A trapped electron with 32 nuclei, in a field

An electron spin 1/2 has H = 500 Sᶻ + Σ A S·I (model values, MHz) with 8 × ²³Na (I = 3/2, A = 40), 12 × ¹⁹F (I = 1/2, A = 6) and 12 × ¹⁹F (I = 1/2, A = 5). Bound the lowest energy E at M = Sᶻ + Σ Iᶻ = −35/2, −1/2 and 15/2.

Bounds are rounded outwards (lower ones down, upper ones up), and the pieces' minima and the coefficients in Hψ/ψ are rounded down. Gains and percentages come from the printed bounds.

A star of bonds has no sign problem, so by Perron–Frobenius each group's total spin K is maximal in the lowest state, K = (12, 6, 6). Give each a piece A S·K + βSᶻ − μm, with m = Sᶻ + Kᶻ. These sum to H − μM if Σβ = 500 + 2μ, and then E ≥ μM + the sum of their minima. Their lower Breit–Rabi levels are −A/4 − μm − ½√(A²(K+½)² + 2Aβm + β²), or AK/2 ± β/2 − μm in the stretched states m = ±(K+½). With μ = 0, β = (395, 57, 48) gives E ≥ −448.585 − 47.685 − 39.981 = −536.251 at every M.

Barta's bound is E ≥ min Hψ/ψ for any ψ > 0, with the off-diagonal elements made negative. View a group as 2K qubits with n up, and take ψ = Π zⁿ. To the diagonal energy, flip-flops add −Σ|A|z(2K − n)/2 with the electron up, and −Σ|A|n/(2z) with it down.

M = −35/2. The basis state Sᶻ = −1/2, Kᶻ = (−5, −6, −6) gives E ≤ −(500 − 40×5 − 6×6 − 5×6)/2 = −117. With μ = −18 the minima are:
  A = 40, β = 422, at m = −13/2: −10 − 117 − ½√(500² − 219440 + 422²) ≥ −355.388
  A = 6, β = 25, at m = −11/2: −1.5 − 99 − ½√(39² − 1650 + 25²) ≥ −111.636
  A = 5, β = 17, at m = −13/2 (stretched): 15 − 8.5 − 117 ≥ −110.500
So E ≥ −355.388 − 111.636 − 110.500 + 315 = −262.524. With z = (0.66, 0.064, 0.052), Hψ/ψ is at least:
  electron up, Σn = 6: −343.664 + 33.2n₁ + 3.192n₂ + 2.63n₃, least at (0, 0, 6): −327.884
  electron down, Σn = 7: 23 − 50.304n₁ − 49.875n₂ − 50.577n₃, least at (0, 0, 7): −331.039
So E ≥ −331.039 by Barta. Diagonalizing 64 states certifies [−260.846, −260.845], with ⟨Kᶻ⟩ ≈ (−5.41, −5.93, −5.95).

M = −1/2. The basis state Sᶻ = −1/2, Kᶻ = (12, −6, −6) gives E ≤ −(500 + 40×12 − 6×6 − 5×6)/2 = −457. With μ = −9 the minima are:
  A = 40, β = 404, at m = 23/2: −10 + 103.5 − ½√(500² + 371680 + 404²) ≥ −349.472
  A = 6, β = 45, at m = −13/2 (stretched): 18 − 22.5 − 58.5 ≥ −63.000
  A = 5, β = 33, at m = −13/2 (stretched): 15 − 16.5 − 58.5 ≥ −60.000
So E ≥ −349.472 − 63.000 − 60.000 + 4.5 = −467.972. With z = (1.6, 0.1, 0.32), Hψ/ψ is at least:
  electron up, Σn = 23: −804.2 + 52n₁ + 3.3n₂ + 3.3n₃, least at (0, 12, 11): −728.3
  electron down, Σn = 24: 23 − 32.5n₁ − 33n₂ − 10.313n₃, least at (12, 12, 0): −763
So E ≥ −763 by Barta. Diagonalizing 337 states certifies [−467.9332, −467.9331], with ⟨Kᶻ⟩ ≈ (11.94, −5.97, −5.98).

M = 15/2. The basis state Sᶻ = −1/2, Kᶻ = (12, 2, −6) gives E ≤ −(500 + 40×12 + 6×2 − 5×6)/2 = −481. With μ = −3 the minima are:
  A = 40, β = 244, at m = 23/2: −10 + 34.5 − ½√(500² + 224480 + 244²) ≥ −340.882
  A = 6, β = 143, at m = −1/2: −1.5 − 1.5 − ½√(39² − 858 + 143²) ≥ −75.650
  A = 5, β = 107, at m = −9/2: −1.25 − 13.5 − ½√(32.5² − 4815 + 107²) ≥ −58.598
So E ≥ −340.882 − 75.650 − 58.598 − 22.5 = −497.63. With z = (2.5, 22, 3.9), Hψ/ψ is at least:
  electron up, Σn = 31: −2132 + 70n₁ + 69n₂ + 12.25n₃, least at (7, 12, 12): −667
  electron down, Σn = 32: 23 − 28n₁ − 3.137n₂ − 3.142n₃, least at (24, 0, 8): −674.136
So E ≥ −674.136 by Barta. Diagonalizing 274 states certifies [−492.49, −492.48], with ⟨Kᶻ⟩ ≈ (11.83, 0.98, −4.83).

Each bound's distance from the upper end of E's enclosure, relative to that end's gain below the basis state. The last two bounds optimize a log ψ that is quadratic in the n's:
M | gain | pieces | Barta | quadratic, lower | quadratic, upper
−35/2 | 143.845 | 1.2% | 49% | −260.864 (0.013%) | −260.845 (<0.01%)
−1/2 | 10.9331 | 0.36% | 2699% | −481.02 (120%) | −467.9276 (0.050%)
15/2 | 11.48 | 45% | 1582% | −509.76 (151%) | −492.37 (0.96%)